Ising tetrahedron of four spins with a mode that stretches two bonds

With Pauli matrices X, Y, Z, and no cut-off on the quanta, whose energy is the unit,
H = h + a†a + gV(a + a†), g = 0.8,
h = X₁ + X₂ + X₃ + X₄ − 0.5(Z₁Z₂ + Z₁Z₃ + Z₁Z₄ + Z₂Z₃ + Z₂Z₄ + Z₃Z₄),
V = Z₁Z₃ + Z₂Z₄.
Enclose the lowest energy E.

Bounds are rounded outwards (lower ones down, upper ones up). Gaps come from the printed numbers.

h has the lowest level −4.615. With |A|² = A†A, dropping |a + gV|² leaves h − 0.64V² ≥ −6.532, where
V² = 2 + 2Z₁Z₂Z₃Z₄.
The bound ignores the commutators
C = [h, V] = −2i(Y₁Z₃ + Z₁Y₃ + Y₂Z₄ + Z₂Y₄),
D = [V, C] = −4(X₁ + X₂ + X₃ + X₄),
C†C = 16 + 8(X₁X₃ + X₂X₄) + 8(Y₁Y₂Z₃Z₄ + Y₁Z₂Z₃Y₄ + Z₁Y₂Y₃Z₄ + Z₁Z₂Y₃Y₄).

Eigenstates have ⟨[H, Va]⟩ = ⟨(C − V)a − gV²⟩ = 0. Adding cg times this and its adjoint turns the square into |a + g(1 − c)V − gcC|², and leaves h − g²[(1 + c²)V² − c(1 − c)D + c²C†C]. Its lowest level, a lower bound on E for any c, is at least −6.383 at c = 0.03, −6.311 at 0.05, −6.225 at 0.1, −6.276 at 0.15 and −6.490 at 0.2 (near the best of eleven values tried, 20 ms in all). For c = 0.1 the operator is
h − 0.6464V² + 0.0576D − 0.0064C†C = −1.3952 + 0.7696(X₁ + X₂ + X₃ + X₄) − 0.5(Z₁Z₂ + Z₁Z₃ + Z₁Z₄ + Z₂Z₃ + Z₂Z₄ + Z₃Z₄) − 0.0512(X₁X₃ + X₂X₄) − 0.0512(Y₁Y₂Z₃Z₄ + Y₁Z₂Z₃Y₄ + Z₁Y₂Y₃Z₄ + Z₁Z₂Y₃Y₄) − 1.2928Z₁Z₂Z₃Z₄.

The adiabatic bound works with the coordinate q = (a + a†)/2 instead. The zero-point energy of an oscillator of frequency κ gives a†a ≥ (1 − κ²)q² − (1 − κ)/2, and what is left can be minimized at each q. The lowest level of h + 1.6qV is concave in q, so it lies above its chords, and its slope is at most 3.2 in size. At q = −2, −1.75, …, 2 it is at least −9.87, −9.118, −8.377, −7.65, −6.944, −6.267, −5.635, −5.071, −4.615, −4.316, −4.218, −4.326, −4.609, −5.022, −5.529, −6.102, −6.724. With κ = 0.1 the worst piece is −4.015 + 2.908q + 0.99q² − 0.45, at q ≈ −1.469, so E ≥ −6.601. A finer and wider grid gives −6.600 at κ = 0.1, and a coherent state at q = −1.4375 gives E ≤ −6.126.

Ritz gives −5.262 with 1 quantum, −5.654 with 2, −6.026 with 4 and −6.1562 with 8. From below, E ≥ x if every 16×16 pivot Fₙ = h + n − x − (n + 1)g²VFₙ₊₁⁻¹V is positive, where a completed square shows Fₙ ≥ n/2 for large n. With that and Ritz at 26 quanta, E is in [−6.1588276, −6.1588275] (80 ms). Relative to the shift from h's level (≈ 1.54) the gaps are 24% (square), 4.3% (commutator) and 29% (adiabatic).

uncertified means | h | V² | D | C†C
lowest level at c = 0 | −4.42 | 3.30 | 9.13 | 18.85
at c = 0.1 | −4.16 | 3.57 | 6.45 | 19.15
Ritz state, with ⟨a†a⟩ ≈ 2.1 | −4.02 | 3.64 | 5.48 | 20.96

As g varies, with the lower bounds on the left:
g | square | commutator (c) | adiabatic (κ) | E | coherent state
0.2 | −4.721 | −4.684 (0.15) | −4.843 (0.75) | [−4.670, −4.669] | −4.654
0.4 | −5.052 | −4.913 (0.15) | −5.171 (0.5) | [−4.867, −4.866] | −4.820
0.6 | −5.641 | −5.392 (0.15) | −5.708 (0.25) | [−5.318, −5.317] | −5.266
0.8 | −6.532 | −6.225 (0.1) | −6.600 (0.1) | [−6.159, −6.158] | −6.126
1.2 | −9.354 | −9.112 (0.05) | −9.546 (0.05) | [−9.067, −9.066] | −9.055
1.6 | −13.609 | −13.450 (0.03) | −13.919 (0) | [−13.422, −13.421] | −13.415